The electron repulsion of the triplet As⁺ ion from energy bounds alone

As⁺ is a free ion. Ĥ is the Coulomb Hamiltonian of 4 electrons in all 13 cc-pVDZ orbitals outside a frozen core of 28 electrons, where Hartree–Fock (ROHF) fills 4s² 4p². Its rounded integrals define a finite-basis problem, not the continuum one. Energies are in mEh, with totals counted from E(ROHF) = −2233.815 Eh. The spin-averaged Fock levels are 4s −1007, 4p −452/−312, 5s 173, 5p 283 and 4d 345/347/355. Percentages are uncertified weights of vectors in excitations i → a of the ROHF determinant (only the largest are listed).

ψ is the lowest of 378 ³B₃g states (in D₂h), and A is the electron repulsion, Σ1/r_ij over pairs of the 4 active electrons (in Eh). Operators are projected on these states. Enclose ⟨A⟩ in ψ from the concavity of the lowest energy of Ĥ + λA, using a sharp floor under the second level and these trial states, found anew at each λ in fixed orbitals: Ritz vectors in the Hartree–Fock determinant's Krylov spaces. Bounds are rounded outwards. Widths are taken from the printed bounds; other table entries, intermediate steps and diagnostics use unrounded values.

As exceptions, the worked example's bounds on ⟨A⟩, its δ, each λ* and ratios quoted in the text come from the printed numbers. The Ritz bound U is rounded up, and Temple's L down.

The ROHF value is 2.3. A's spectrum lies between A₋ = 1.25 and A₊ = 3.3. With ψ as a trial state, the lowest ³B₃g level of Ĥ + λ(A − 2.3) obeys E₀(λ) ≤ E₀(0) + λ(⟨A⟩ − 2.3). So ⟨A⟩ is enclosed by a Ritz bound U ≥ E₀(0) and Temple's L = E − σ²/(β − E) ≤ E₀(±λ), where E and σ are a trial state's mean energy and spread. β is the second level (at λ = 0, 92% 4p → 5p) rounded down, and is proved by an untimed Cholesky factorization after lifting the lowest state. λ is in mEh per Eh.

Krylov 4 (4 functions) has U = −63.698. At λ = 50, L = −69.8725 − 19.347²/(537 + 69.8725) ≈ −70.490, so ⟨A⟩ ≥ 2.3 + (−70.490 + 63.698)/50 ≈ 2.164. At λ = −50, L = −58.6837 − 17.217²/(564 + 58.6837) ≈ −59.160, so ⟨A⟩ ≤ 2.3 + (−63.698 + 59.160)/50 ≈ 2.210.
λ | E | σ | β | L | ⟨A⟩
−200 | −50.755 | 17.2 | 599 | −51.213 | ≤ 2.238
−100 | −54.845 | 16.9 | 576 | −55.299 | ≤ 2.217
−50 | −58.684 | 17.2 | 564 | −59.160 | ≤ 2.210
−20 | −61.553 | 17.6 | 556 | −62.056 | ≤ 2.218
−10 | −62.603 | 17.8 | 553 | −63.118 | ≤ 2.242
0 | −63.699 | 18.0 | 551 | −64.227 | –
10 | −64.842 | 18.2 | 548 | −65.385 | ≥ 2.131
20 | −66.030 | 18.5 | 545 | −66.590 | ≥ 2.155
50 | −69.873 | 19.3 | 537 | −70.490 | ≥ 2.164
100 | −77.185 | 21.2 | 523 | −77.934 | ≥ 2.157
200 | −95.138 | 26.1 | 494 | −96.296 | ≥ 2.137

Summed over excited states, the uncertified curvature −E₀″(0) is χ = 2×0.216²/643 (84% 4p → 5p) + 2×0.292²/864 (86% 4s → 5s) + 2×0.115²/1015 (89% 4s → 5s) + 2×0.117²/1087 (79% 4s → 4d) + … ≈ 0.000469. If the uncertainty δ = U − L(0) = 0.529 and χ stayed constant, ±λ would give a width of 2δ/λ + χλ, which is least, 0.045, at λ* = √(1.058/0.000469) ≈ 47. Of the actual 0.046, rounding aside, about 52% comes from curvature, 29% from the errors of L and the rest from the error of U. Upper bounds E cannot replace L: doing so at λ = ±1 would claim [2.18782, 2.18828], and miss the true 2.18754.

For each trial space, trying round λ in a range set by λ*, the excitation gap and A's spread, and with the width in units of 0.114, the distance from ROHF's 2.302 to the uncertified true 2.188:
trial | dimension | ms each | δ | λ* | best λ tried | lower | upper | width
ROHF | 1 | <0.1 | 150 | 800 | ±500 | A₋ | 2.6 | 12
Krylov 2 | 2 | 0.4 | 14 | 240 | ±200 | 2.03 | 2.30 | 2.4
Krylov 4 | 4 | 0.6 | 0.53 | 47 | ±50 | 2.164 | 2.210 | 0.40
Krylov 6 | 6 | 0.9 | 0.014 | 7.7 | ±10 | 2.1837 | 2.1913 | 0.067
Krylov 8 | 8 | 1 | 0.00012 | 0.72 | ±1 | 2.18719 | 2.18791 | 0.0063

From Krylov 4 to Krylov 8, δ shrinks 4400-fold and the width 64-fold. The ROHF value, 2.3021596, is first excluded by Krylov 2, and Krylov 8 proves that correlation in this space lowers ⟨A⟩ by 0.11424 to 0.11497 Eh.